Eight quantum particles joined as an antiprism on a ring of four: bounds from springs

Eight distinguishable particles of mass 1, except that number 8 has mass 4, move in the two-dimensional continuum at zero total momentum. They are bonded along 12, 13, 17, 18, 23, 24, 28, 34, 35, 45, 46, 56, 57, 67, 68, 78, and H = Σpᵢ²/2mᵢ + Σ_bonds v(r), with ħ = 1. Bound the ground-state energy E for v = −1/r and v = r^(3/2).

Bounds are rounded outwards (lower ones down, upper ones up), and the constants in their formulas in the safe direction. Percentages come from the printed numbers.

If the kinetic energy is at least Σap², with each p conjugate to its bond, then E is at least the sum of the lowest levels e(a) of ap² + v. The naive split divides each particle's 1/2m equally among its bonds. Any springs kr²/2 on the bonds give a split that wastes nothing: if their ground state has ⟨r²⟩ = D on a bond, then a = kD²/2 and p = Σₗ⟨rₗ·r⟩pₗ/⟨r²⟩ (optimized Hall–Post). In the tables D, a and e are rounded down in turn, and sums count each bond of a row. For k = 1 the normal modes' z = ω² solve (z − 6)(z² − 8z + 14)(2z⁴ − 30z³ + 158z² − 337z + 231) = 0, and are 1.30, 2.59, 3.42, 4.54, 5.41, 5.75, 6, so Σω = ΣD ≈ 13.90.
bonds | naive a | D | a
12, 67 | 1/8 + 1/8 = 1/4 | 0.911951 | 0.415827
13, 57 | 1/8 + 1/8 = 1/4 | 0.931029 | 0.433407
17 | 1/8 + 1/8 = 1/4 | 0.934069 | 0.436242
18, 78 | 1/8 + 1/32 = 5/32 | 0.700684 | 0.245479
23, 56 | 1/8 + 1/8 = 1/4 | 0.909817 | 0.413883
24, 46 | 1/8 + 1/8 = 1/4 | 0.931743 | 0.434072
28, 68 | 1/8 + 1/32 = 5/32 | 0.718271 | 0.257956
34, 45 | 1/8 + 1/8 = 1/4 | 0.912022 | 0.415892
35 | 1/8 + 1/8 = 1/4 | 0.934069 | 0.436242

For v = −1/r, scaling gives e(a) = −1/a. The best springs obey k ∝ 1/D^(3/2), solved by iteration (0.07 s) and rounded.
bond | naive e | e at k = 1 | tuned k | D | a | e
12 (×2) | −4.000 | −2.405 | 0.57 | 1.1493 | 0.3764 | −2.657
13 (×2) | −4.000 | −2.308 | 0.49 | 1.2725 | 0.3967 | −2.521
17 | −4.000 | −2.293 | 0.57 | 1.1555 | 0.3805 | −2.629
18 (×2) | −6.400 | −4.074 | 1 | 0.7906 | 0.3125 | −3.200
23 (×2) | −4.000 | −2.417 | 0.5 | 1.2541 | 0.3931 | −2.544
24 (×2) | −4.000 | −2.304 | 0.48 | 1.2878 | 0.3980 | −2.513
28 (×2) | −6.400 | −3.877 | 0.93 | 0.8311 | 0.3211 | −3.115
34 (×2) | −4.000 | −2.405 | 0.46 | 1.3258 | 0.4042 | −2.475
35 | −4.000 | −2.293 | 0.45 | 1.3533 | 0.4120 | −2.428
Summing over bonds gives E ≥ −73.600 (naive), −44.166 (k = 1) and −43.107 (tuned k). Parabolas α + 4.08 kr²/2 that touch v lie above it, so envelope theory gives Σα + Σω ≤ −32.309 + 10.663 × √4.08, and E ≤ −10.770. A Gaussian with variances sD has ⟨H⟩ ≤ 2.6657/s − 18.995/√s, so E ≤ −33.838 at s = 0.0788. Write it as exp(−ρ²/4s). Any function of this hyperradius ρ sees at most −0.76163∇² − 67.184/ρ in 14 dimensions, the operator that reproduces those terms, so E ≤ −35.067.
Thus −43.107 ≤ E ≤ −35.067. Relative to the best upper bound, the three splits fall short by 110%, 26% and 23%, and the envelope misses by 69%. Tuning the springs closes 12% of the gap left at k = 1.

For v = r^(3/2), scaling gives e(a) ≥ 1.88446 a^(3/7). The best springs obey k ∝ 1/D^(1/4), solved by iteration (0.07 s) and rounded.
bond | naive e | e at k = 1 | tuned k | D | a | e
12 (×2) | 1.040 | 1.293789 | 0.93 | 0.938727 | 0.409761 | 1.285667
13 (×2) | 1.040 | 1.316954 | 0.93 | 0.962423 | 0.430709 | 1.313435
17 | 1.040 | 1.320639 | 0.93 | 0.960211 | 0.428732 | 1.310847
18 (×2) | 0.850 | 1.032201 | 1 | 0.711384 | 0.253033 | 1.045696
23 (×2) | 1.040 | 1.291194 | 0.93 | 0.940875 | 0.411639 | 1.288189
24 (×2) | 1.040 | 1.317820 | 0.93 | 0.963069 | 0.431288 | 1.314191
28 (×2) | 0.850 | 1.054367 | 0.99 | 0.730607 | 0.264224 | 1.065272
34 (×2) | 1.040 | 1.293876 | 0.93 | 0.945434 | 0.415638 | 1.293537
35 | 1.040 | 1.320639 | 0.93 | 0.967857 | 0.435587 | 1.319789
Summing over bonds gives E ≥ 15.880 (naive), 19.841680 (k = 1) and 19.842610 (tuned k). Parabolas α + 1.75 kr²/2 that touch v lie above it, so envelope theory gives Σα + Σω ≤ 2.989 + 13.499 × √1.75, and E ≤ 20.847. A Gaussian with variances sD has ⟨H⟩ ≤ 3.37462/s + 22.7196 s^(3/4), so E ≤ 19.864 at s = 0.396. Functions of its hyperradius see at most −0.964178∇² + 3.18089 ρ^(3/2) in 14 dimensions, so E ≤ 19.859.
Thus 19.842610 ≤ E ≤ 19.859. Relative to the best upper bound, the three splits fall short by 20%, 0.087% and 0.083%, and the envelope misses by 5.0%. Tuning the springs closes 5% of the gap left at k = 1.